BC₃²²⁺ as a long rectangle, lowest π state: a lower bound from the local energy, built term by term

An electron moves around these fixed nuclei, with positions (x, y, z) in bohr:
  1: charge 5 at (2.24, 1.12, 0)
  2: charge 6 at (2.24, −0.88, 0)
  3: charge 6 at (−1.76, 1.12, 0)
  4: charge 6 at (−1.76, −0.88, 0)
E is the lowest level that is odd in z. In atomic units, without the constant repulsion between the nuclei, H = −∇²/2 + V, where V is the sum over the nuclei of −(charge)/(distance from the nucleus). The lowest such state is χ = z times a positive function, as it has no nodes beyond those that its symmetry forces. Since ∇²χ = 0, ∇²(χf) = χΔf, where Δf = ∇²f + 2∇χ·∇f/χ.
A variational calculation with many Gaussians gives E ≈ −10.30 (computed). The task is to prove a lower bound without a basis set.

Terms that are alike share a coefficient, and are written as sums:
  Σ is over all the nuclei
  Σ_A is over nucleus 1
  Σ_B is over nucleus 2
  Σ_C is over nucleus 3
  Σ_D is over nucleus 4
  Σ_K is over the pair (1, 2), 2.0 apart
  Σ_L is over the pair (3, 4), 2.0 apart
  Σ_M is over the pair (1, 3), 4.0 apart
  Σ_N is over the pair (2, 4), 4.0 apart
  Σ_O is over the pair (1, 4), 4.5 apart
  Σ_P is over the pair (2, 3), 4.5 apart
Inside a sum, a is the electron's distance from the first nucleus and b from the second. So |∇a| = 1 and Δa = 4/a, and c = ∇a·∇b is the cosine of the angle between the directions to the two nuclei. Also r² = x² + y² + z².

The local energy of φ = χ exp(−S) is
  W = Hφ/φ = V + ΔS/2 − |∇S|²/2.
For any state ψ of this symmetry, integration by parts gives ⟨ψ|H − W|ψ⟩ = ∫|∇ψ − ψ∇φ/φ|²/2 ≥ 0, so E ≥ inf W (Barta's inequality). Here S must be finite inside the region. It may have cusps, but no kink across a surface, which would add a delta function to W. W is concave in the coefficients of S, so optimizing them is a convex problem with one constraint for each configuration, and only a few constraints are active. Adding a multiple of f to S changes W at the rate Δf/2 − ∇S·∇f. It can raise the best bound by at most its coefficient times the sum of these rates, weighted by the active constraints' Lagrange multipliers. Limits are for ε → 0⁺. Where W diverges, the constraint is that its leading coefficient is not negative, and the rates are those of that coefficient. The rates use the printed coefficients. Multipliers and optimized values are only computed. The multipliers add up to 1, apart from those where W diverges, and negligible ones are left out. “Proved” means that W ≥ the bound was verified for all configurations by interval arithmetic on boxes, with 1/r as a coordinate far away, and with each pole bounded through its coefficient. Proved bounds are rounded down, and the gaps and their percentages come from the bounds and E as printed.

Start with S = α Σ_A(a) + β Σ_B(a) + γ Σ_C(a) + δ Σ_D(a), a product of orbitals on all the nuclei. W's poles at the nuclei must not be negative, so α ≥ 5/2, β ≥ 3, γ ≥ 3 and δ ≥ 3. But far away all the ∇a are parallel, so |∇S|² tends to at least 529/4, and the best bound is only −529/8. S needs each cusp only near its own nucleus.

Each new term comes from a scan of simple ones, with additive constants sized from the variational calculation. Every candidate in turn is added, with all the coefficients roughly optimized, and one is picked by how close its bound comes to the computed E, with a penalty for a long formula. The other candidates shown are sampled afterwards, favouring those that gain, but leaving out any that beat it or nearly tie. Pairs of the candidates shown are tried too, though some may be skipped. A pair is kept only if it looks clearly better than those tried that include the term picked and have no tiny coefficient. The search also tries dropping a term that it added earlier, or changing any additive constant in it. These tries are reported only when they are adopted.

Round 1. About 460 candidates are tried for a term ηf, including these:
  f = Σ_N((a − b)²/(a + b)²), Δf = Σ_N(8(a − b)/(a(a + b)²) − 8(a − b)/(b(a + b)²) + 4(1 − c)/(a + b)² − 8(a − b)²/(a(a + b)³) − 8(a − b)²/(b(a + b)³) + 12(1 + c)(a − b)²/(a + b)⁴).
  f = ln(Σ(exp(−1.5a))), for which, with m for the sum, ∇m = Σ((−1.5 exp(−1.5a))∇a), Δm = Σ((2.25 − 6/a) exp(−1.5a)) and Δf = Δm/m − |∇m|²/m².
  f = Σ_M(a/(2 + b)), Δf = Σ_M(4/(a(2 + b)) − 4a/(b(2 + b)²) − 2c/(2 + b)² + 2a/(2 + b)³).
  f = ln(Σ_A(exp(−3a)) + 1.5 Σ_B(exp(−3a)) + Σ_C(exp(−3a)) + Σ_D(exp(−3a))).
  f = Σ_L(ln(2 + ab)), Δf = Σ_L(4a/(b(2 + ab)) + 4b/(a(2 + ab)) + 2c/(2 + ab) − a²/(2 + ab)² − b²/(2 + ab)² − 2abc/(2 + ab)²).
With all the coefficients optimized again:
  f | best η | bound
  Σ_N((a − b)²/(a + b)²) | −5.9 | −29.77
  ln(Σ(exp(−1.5a))) | −2.1 | −10.54
  Σ_M(a/(2 + b)) | −11 | −36.08
  ln(Σ_A(exp(−3a)) + 1.5 Σ_B(exp(−3a)) + Σ_C(exp(−3a)) + Σ_D(exp(−3a))) | −0.98 | −11.95
  Σ_L(ln(2 + ab)) | 4.8 | −38.62
Keep ln(Σ(exp(−1.5a))), so that S = α Σ_A(a) + β Σ_B(a) + γ Σ_C(a) + δ Σ_D(a) + η ln(Σ(exp(−1.5a))).
With η = −2.1, δ = 0.11, γ = 0.16, β = 0.09 and α = 0.08, E ≥ −10.56 is proved, which leaves a gap of 0.26 to the computed E.
At the optimum, the active constraints are:
  (1) (−0.87, 0.11, 0.32), 1.4 from nuclei 3 and 4: multiplier 0.47
  (2) (−2.34, −0.71, 0), 0.60 from nucleus 4: multiplier 0.45
  (3) (2.7, −0.8, 0), 0.47 from nucleus 2: multiplier 0.08

Round 2. About 450 candidates are tried for a term ζf, including these:
  f = x²/√(2 + r²), Δf = −9x²/((2 + r²)√(2 + r²)) + 3r²x²/((2 + r²)²√(2 + r²)) + 2/√(2 + r²).
  f = Σ_N((a − b)⁴), Δf = Σ_N(16(a − b)³/a − 16(a − b)³/b + 24(1 − c)(a − b)²).
  f = ln(0.5 + r²), Δf = 10/(0.5 + r²) − 4r²/(0.5 + r²)².
  f = z²/√(2 + r²), Δf = −9z²/((2 + r²)√(2 + r²)) + 3r²z²/((2 + r²)²√(2 + r²)) + 6/√(2 + r²).
  f = ln(0.2 + r²), Δf = 10/(0.2 + r²) − 4r²/(0.2 + r²)².
  f = ln(Σ(exp(−2.5a))), for which, with m for the sum, ∇m = Σ((−2.5 exp(−2.5a))∇a), Δm = Σ((6.25 − 10/a) exp(−2.5a)) and Δf = Δm/m − |∇m|²/m².
With all the coefficients optimized again:
  f | rates at (1), (2), (3) | weighted sum | best ζ | bound
  x²/√(2 + r²) | 1.6, −3.9, −4.0 | −1.3 | −0.12 | −10.478
  Σ_N((a − b)⁴) | 120, −730, −980 | −350 | −0.00041 | −10.475
  ln(0.5 + r²) | 4.6, −1.7, −1.7 | 1.3 | 0.051 | −10.523
  z²/√(2 + r²) | 1.4, 1.1, 0.95 | 1.2 | 0.064 | −10.511
  ln(0.2 + r²) | 5.6, −1.8, −1.8 | 1.7 | 0.043 | −10.523
  ln(Σ(exp(−2.5a))) | 1.4, −0.47, −2.5 | 0.25 | 0.13 | −10.528
Keep Σ_N((a − b)⁴), so that S = α Σ_A(a) + β Σ_B(a) + γ Σ_C(a) + δ Σ_D(a) + η ln(Σ(exp(−1.5a))) + ζ Σ_N((a − b)⁴).
With ζ = −0.0004, η = −2.02, δ = 0.09, γ = 0.25, β = 0.25 and α = −0.05, E ≥ −10.483 is proved, which leaves a gap of 0.18.
At the optimum, the active constraints are:
  (1) (−1.44, −0.42, 0.71), 0.90 from nucleus 4: multiplier 0.53
  (2) (−2.33, 1.12, 0), 0.57 from nucleus 3: multiplier 0.21
  (3) (−1, 0.3, 0.6), 1.3 from nucleus 3: multiplier 0.14
  (4) (−1.9, −1.2, 0), 0.35 from nucleus 4: multiplier 0.09
  (5) (2.8, −0.5, 0), 0.68 from nucleus 2: multiplier 0.03

Round 3. About 450 candidates are tried for a term κf, including these:
  f = Σ_O(ab/(0.2 + a + b)), Δf = Σ_O(4a/(b(0.2 + a + b)) + 4b/(a(0.2 + a + b)) + 2c/(0.2 + a + b) − 2a(3 + c)/(0.2 + a + b)² − 2b(3 + c)/(0.2 + a + b)² + 4ab(1 + c)/(0.2 + a + b)³).
  f = Σ_K(ln(a² + b²)), Δf = Σ_K(20/(a² + b²) − 4a²/(a² + b²)² − 4b²/(a² + b²)² − 8abc/(a² + b²)²).
  f = x/√(2 + r²), Δf = 3r²x/((2 + r²)²√(2 + r²)) − 7x/((2 + r²)√(2 + r²)).
  f = Σ_K(ln(0.5 + (a − b)²)), Δf = Σ_K(8(a − b)/(a(0.5 + (a − b)²)) − 8(a − b)/(b(0.5 + (a − b)²)) + 4(1 − c)/(0.5 + (a − b)²) + 8(a − b)²(c − 1)/(0.5 + (a − b)²)²).
  f = Σ_L(1/(2 + ab)), Δf = Σ_L(−4a/(b(2 + ab)²) − 4b/(a(2 + ab)²) − 2c/(2 + ab)² + 2a²/(2 + ab)³ + 2b²/(2 + ab)³ + 4abc/(2 + ab)³).
  f = Σ_C(a²/(2 + a)), Δf = Σ_C(10/(2 + a) − 8a/(2 + a)² + 2a²/(2 + a)³).
With all the coefficients optimized again:
  f | rates at (1), (2), (3), (4), (5) | weighted sum | best κ | bound
  Σ_O(ab/(0.2 + a + b)) | −0.21, −0.53, 0.068, 1.7, 0.40 | −0.048 | −0.17 | −10.472
  Σ_K(ln(a² + b²)) | 0.41, −1.2, 0.95, −0.84, 1.4 | 0.065 | 0.094 | −10.473
  x/√(2 + r²) | −0.050, 0.58, −0.26, 0.11, −0.44 | 0.056 | 0.62 | −10.457
  Σ_K(ln(0.5 + (a − b)²)) | 0.49, 0.17, 0.65, −1.6, 0.97 | 0.27 | 0.17 | −10.450
  Σ_L(1/(2 + ab)) | 0.071, 0.11, 0.071, −0.36, 0.039 | 0.039 | 0.20 | −10.471
  Σ_C(a²/(2 + a)) | 0.40, 0.34, 0.010, −1.8, −1.7 | 0.072 | 0.26 | −10.467
Keep Σ_K(ln(0.5 + (a − b)²)), so that S = α Σ_A(a) + β Σ_B(a) + γ Σ_C(a) + δ Σ_D(a) + η ln(Σ(exp(−1.5a))) + ζ Σ_N((a − b)⁴) + κ Σ_K(ln(0.5 + (a − b)²)).
With κ = 0.17, ζ = −0.0002, η = −2.12, δ = 0.03, γ = 0.13, β = 0.22 and α = −0.03, E ≥ −10.457 is proved, which leaves a gap of 0.16.
At the optimum, the active constraints are:
  (1) (−1.3, −0.4, 0.6), 0.90 from nucleus 4: multiplier 0.53
  (2) (−2.36, 0.93, 0), 0.63 from nucleus 3: multiplier 0.22
  (3) (−1.96, −1.26, 0), 0.43 from nucleus 4: multiplier 0.13
  (4) (−1, 1.5, 0), 0.85 from nucleus 3: multiplier 0.06
  (5) (−2.1, 1.5, 0), 0.51 from nucleus 3: multiplier 0.06

Round 4. About 450 candidates are tried for a term νf, including these:
  f = Σ_N(1/(a + b)), Δf = Σ_N(−4/(a(a + b)²) − 4/(b(a + b)²) + 4(1 + c)/(a + b)³).
  f = Σ_N(ln(a + b)), Δf = Σ_N(4/(a(a + b)) + 4/(b(a + b)) − 2(1 + c)/(a + b)²).
  f = Σ_P(1/(2 + ab)), Δf = Σ_P(−4a/(b(2 + ab)²) − 4b/(a(2 + ab)²) − 2c/(2 + ab)² + 2a²/(2 + ab)³ + 2b²/(2 + ab)³ + 4abc/(2 + ab)³).
  f = Σ_N(1/(a² + b²)), Δf = Σ_N(−20/(a² + b²)² + 8a²/(a² + b²)³ + 8b²/(a² + b²)³ + 16abc/(a² + b²)³).
  f = Σ_L(1/(2 + ab)).
  f = Σ_L(1/(a + b)), Δf = Σ_L(−4/(a(a + b)²) − 4/(b(a + b)²) + 4(1 + c)/(a + b)³).
With all the coefficients optimized again:
  f | rates at (1), (2), (3), (4), (5) | weighted sum | best ν | bound
  Σ_N(1/(a + b)) | −0.053, 0.052, 0.041, 0.016, 0.10 | −0.0044 | no gain (meaning under about 1% of what is left to gain)
  Σ_N(ln(a + b)) | 0.274, −0.323, −0.121, −0.0745, −0.720 | 0.011 | no gain
  Σ_P(1/(2 + ab)) | −0.040, 0.21, 0.11, 0.16, 0.25 | 0.064 | 0.10 | −10.445
  Σ_N(1/(a² + b²)) | −0.045, 0.032, 0.041, 0.00028, 0.047 | −0.0086 | −0.55 | −10.447
  Σ_L(1/(2 + ab)) | 0.044, 0.067, −0.010, 0.30, 0.18 | 0.066 | 0.48 | −10.428
  Σ_L(1/(a + b)) | 0.016, 0.040, 0.33, 0.31, 0.36 | 0.10 | 0.35 | −10.421
Keep Σ_L(1/(a + b)), so that S = α Σ_A(a) + β Σ_B(a) + γ Σ_C(a) + δ Σ_D(a) + η ln(Σ(exp(−1.5a))) + ζ Σ_N((a − b)⁴) + κ Σ_K(ln(0.5 + (a − b)²)) + ν Σ_L(1/(a + b)).
With ν = 0.35, κ = 0.13, ζ = −0.0003, η = −2.1, δ = 0.09, γ = 0.218, β = 0.23 and α = −0.03, E ≥ −10.425 is proved, which leaves a gap of 0.13.
At the optimum, the active constraints with the largest multipliers are:
  (1) (−1.53, −0.41, 0.65), 0.83 from nucleus 4: multiplier 0.56
  (2) (−2.3, 0.8, 0), 0.63 from nucleus 3: multiplier 0.14
  (3) (−1.86, −1.38, 0), 0.51 from nucleus 4: multiplier 0.14
  (4) (2.86, −0.86, 0), 0.62 from nucleus 2: multiplier 0.06

Round 5. About 450 candidates are tried for a term τf, including these:
  f = Σ_L(ln(a² + b²)), Δf = Σ_L(20/(a² + b²) − 4a²/(a² + b²)² − 4b²/(a² + b²)² − 8abc/(a² + b²)²).
  f = Σ_M(ln(0.2 + (a − b)²)), Δf = Σ_M(8(a − b)/(a(0.2 + (a − b)²)) − 8(a − b)/(b(0.2 + (a − b)²)) + 4(1 − c)/(0.2 + (a − b)²) + 8(a − b)²(c − 1)/(0.2 + (a − b)²)²).
  f = Σ_P(ln(a² + b²)), Δf = Σ_P(20/(a² + b²) − 4a²/(a² + b²)² − 4b²/(a² + b²)² − 8abc/(a² + b²)²).
  f = ln(Σ(1/(3 + a²))), for which, with m for the sum, ∇m = Σ((−2a/(3 + a²)²)∇a), Δm = Σ(8a²/(3 + a²)³ − 10/(3 + a²)²) and Δf = Δm/m − |∇m|²/m².
  f = Σ_L(a/(a + b)), Δf = Σ_L(4/(a(a + b)) − 2(3 + c)/(a + b)² − 4a/(b(a + b)²) + 4a(1 + c)/(a + b)³).
With all the coefficients optimized again:
  f | best τ | bound
  Σ_L(ln(a² + b²)) | 0.12 | −10.405
  Σ_M(ln(0.2 + (a − b)²)) | −0.038 | −10.415
  Σ_P(ln(a² + b²)) | no gain
  ln(Σ(1/(3 + a²))) | −0.38 | −10.398
  Σ_L(a/(a + b)) | no gain
Keep ln(Σ(1/(3 + a²))), so that S = α Σ_A(a) + β Σ_B(a) + γ Σ_C(a) + δ Σ_D(a) + η ln(Σ(exp(−1.5a))) + ζ Σ_N((a − b)⁴) + κ Σ_K(ln(0.5 + (a − b)²)) + ν Σ_L(1/(a + b)) + τ ln(Σ(1/(3 + a²))).
With τ = −0.37, ν = 0.3, κ = 0.19, ζ = −0.0002, η = −2.1, δ = 0.036, γ = 0.103, β = 0.16 and α = 0.01, E ≥ −10.403 is proved, which leaves a gap of 0.10.

So far, S = 0.01 Σ_A(a) + 0.16 Σ_B(a) + 0.103 Σ_C(a) + 0.036 Σ_D(a) − 2.1 ln(Σ(exp(−1.5a))) − 0.0002 Σ_N((a − b)⁴) + 0.19 Σ_K(ln(0.5 + (a − b)²)) + 0.3 Σ_L(1/(a + b)) − 0.37 ln(Σ(1/(3 + a²)))
gives E ≥ −10.403. The gap is 1.0% of the binding energy, −E.

The search went further. Those steps are left out, as each gained little or was not proved, but they did lead to a better bound. The best one proved is E ≥ −10.395, which leaves a gap of 0.095, and comes from
  S = −0.015 Σ_A(a) + 0.282 Σ_B(a) + 0.193 Σ_C(a) + 0.03 Σ_D(a) − 2.104 ln(Σ(exp(−1.5a))) − 0.0002 Σ_N((a − b)⁴) + 0.176 Σ_K(ln(0.5 + (a − b)²)) + 0.3 Σ_L(1/(a + b)) − 0.4 ln(Σ(1/(3 + a²))) − 0.5 Σ_P(ln(a + b)).